The equation of state of the mass-imbalanced Hubbard model on the dimerized chain

Spin-½ electrons move on an infinite one-dimensional lattice with sites A and B in each cell. Each cell's bonds, with the far end's cell offset in brackets, are of two types:
  α (strong): A–B, with t↑ = 1, t↓ = 0.5
  β (weak): B–A(1), with t↑ = 0.7, t↓ = 0.35
Each site has two bonds.

  H = Σ_bonds [−t↑ T↑_ij − t↓ T↓_ij] + Σ_sites U d_i,

with T↑_ij = c†_i↑ c_j↑ + h.c., T↓_ij = c†_i↓ c_j↓ + h.c., n_i = n_i↑ + n_i↓ and d_i = n_i↑ n_i↓. Here U = 10. Let e(n) be the ground-state energy per site at n electrons per site. What do bounds on it prove about the chemical potential, the charge gap at n = 1 and phase separation?

Bounds are rounded outwards (lower ones down, upper ones up), and the lines' intercepts down; a tiny safety margin can shift even round values. Percentages come from the printed numbers.

Lower bounds come from Anderson's argument. In a symmetry-averaged state equivalent terms have equal means, so one cell of H − μ Σ n_i has the same mean as any cluster operator h with the same total coefficient for each type of term. That mean is at least the lowest level of h over all particle numbers. All sites are equivalent. The coefficients are optimized on the sites A0 B0 A1 B1, and then on A0 B0 A1 B1 A2 B2 A3, there with T_ij and S_i·S_j allowed on further pairs (T_ij = Σ_σ (c†_iσ c_jσ + h.c.) and S_i the spin at i), in 5 s a point. Sites are named by position, so B1 is site B of cell 1. Upper bounds are from matrix-product states of bond dimension up to 56. The gap between the two is given relative to the energy that the upper bound gains over uncorrelated sites, filled at random so as to minimize just the on-site terms.

At n = 1, with sites numbered from 1 as listed, the coefficients on four sites, at μ = 5, round to
  h = −0.5(T↓_12 + T↓_34)/2 − 0.35 T↓_23 − (T↑_12 + T↑_34)/2 − 0.7 T↑_23 + 0.44(d_1 + d_4)/2 + 19.56(d_2 + d_3)/2 − 0.22(n_1 + n_4)/2 − 9.78(n_2 + n_3)/2.
With 0, 1, 2, … electrons the lowest levels are about 0.00, −5.64, −9.96, −10.12, −10.267, −10.12, −9.96, −5.64, 0.00. The proved minimum gives e ≥ [−10.2669 + 5 × 2]/2 ≥ −0.1335.

The table's other lower bounds, including all those on 7 sites, come from separate certificates that are not shown. Unless stated otherwise, what follows uses the better lower bound in each row. Each certificate holds at every density, as a line of slope μ below e(n).
n | lower bound, 4 sites | lower bound, 7 sites | upper bound | uncorrelated sites | gap | the better bound's line
1/6 | −0.2834 | −0.2780 | −0.2709 | 0 | 2.6% | −0.0352 − 1.457n
1/4 | −0.4251 | −0.3938 | −0.3840 | 0 | 2.6% | −0.0656 − 1.313n
1/2 | −0.6104 | −0.5706 | −0.5634 | 0 | 1.3% | −0.5721 + 0.003n
3/4 | −0.4489 | −0.4121 | −0.3840 | 0 | 7.3% | −1.1434 + 0.975n
1 | −0.1335 | −0.1282 | −0.1279 | 0 | 0.23% | −5.1292 + 5.001n
7/6 | 1.3163 | 1.3385 | 1.3652 | 1.6667 | 8.9% | −9.1149 + 8.96n
5/4 | 2.0511 | 2.0879 | 2.1307 | 2.5000 | 12% | −9.1934 + 9.025n
Exactly, e(0) = 0 and e(2) = 10.

Since e is convex, its slopes on either side of n lie between those of any chords to a lower and a higher density. The best chords give:
  n = 1/6: μ ≥ (−0.2780 − 0)/(1/6) ≥ −1.67 and μ ≤ (−0.3840 + 0.2780)/(1/12) ≤ −1.27
  n = 1/4: μ ≥ (−0.3938 + 0.2709)/(1/12) ≥ −1.48 and μ ≤ (−0.5634 + 0.3938)/0.25 ≤ −0.67
  n = 1/2: μ ≥ (−0.5706 + 0.3840)/0.25 ≥ −0.75 and μ ≤ (−0.3840 + 0.5706)/0.25 ≤ 0.75
  n = 3/4: μ ≥ (−0.4121 + 0.5634)/0.25 ≥ 0.60 and μ ≤ (−0.1279 + 0.4121)/0.25 ≤ 1.14
  n = 1: μ ≥ (−0.1282 + 0.3840)/0.25 ≥ 1.02 and μ ≤ (1.3652 + 0.1282)/(1/6) ≤ 8.97
  n = 7/6: μ ≥ (1.3385 + 0.1279)/(1/6) ≥ 8.79 and μ ≤ (2.1307 − 1.3385)/(1/12) ≤ 9.51
  n = 5/4: μ ≥ (2.0879 + 0.1279)/0.25 ≥ 8.86 and μ ≤ (10 − 2.0879)/0.75 ≤ 10.55
The charge gap at n = 1, the jump of the slope, is at most 8.97 − 1.02 = 7.95. Chords cannot show that it is positive.

If two densities coexist, e is linear between them. That rules out these pairs, and any that enclose them:
  0 and 1/4: mixed with weights 1/3 and 2/3, they have energy at least −0.2626, but e(1/6) ≤ −0.2709;
  1/6 and 1/2: mixed with weights 3/4 and 1/4, they have energy at least −0.3512, but e(1/4) ≤ −0.3840;
  1/4 and 3/4: mixed with weights 1/2 and 1/2, they have energy at least −0.4030, but e(1/2) ≤ −0.5634;
  1/2 and 1: mixed with weights 1/2 and 1/2, they have energy at least −0.3494, but e(3/4) ≤ −0.3840;
  3/4 and 7/6: mixed with weights 2/5 and 3/5, they have energy at least 0.6382, but e(1) ≤ −0.1279;
  7/6 and 2: mixed with weights 9/10 and 1/10, they have energy at least 2.2046, but e(5/4) ≤ 2.1307.

At a given μ the density minimizes e − μn. A line a + sn and a trial value Φ of e − μn then require a + (s − μ)n ≤ Φ.
  At μ = 0.5 the state with n = 1/2 reaches −0.8134, so n ≥ (−0.8134 + 0.5721)/(0.003 − 0.5) ≥ 0.48 and n ≤ (−0.8134 + 1.1434)/(0.975 − 0.5) ≤ 0.70.
  At μ = 2.5 the state with n = 1 reaches −2.6279, so n ≥ (−2.6279 + 1.1434)/(0.975 − 2.5) ≥ 0.97 and n ≤ (−2.6279 + 5.1292)/(5.001 − 2.5) ≤ 1.01.
  At μ = 5 the state with n = 1 reaches −5.1279, so n ≥ (−5.1279 + 1.1434)/(0.975 − 5) ≥ 0.98 and n ≤ (−5.1279 + 9.1149)/(8.96 − 5) ≤ 1.01.
  At μ = 7 the state with n = 1 reaches −7.1279, so n ≥ (−7.1279 + 5.1292)/(5.001 − 7) ≥ 0.99 and n ≤ (−7.1279 + 9.1149)/(8.96 − 7) ≤ 1.02.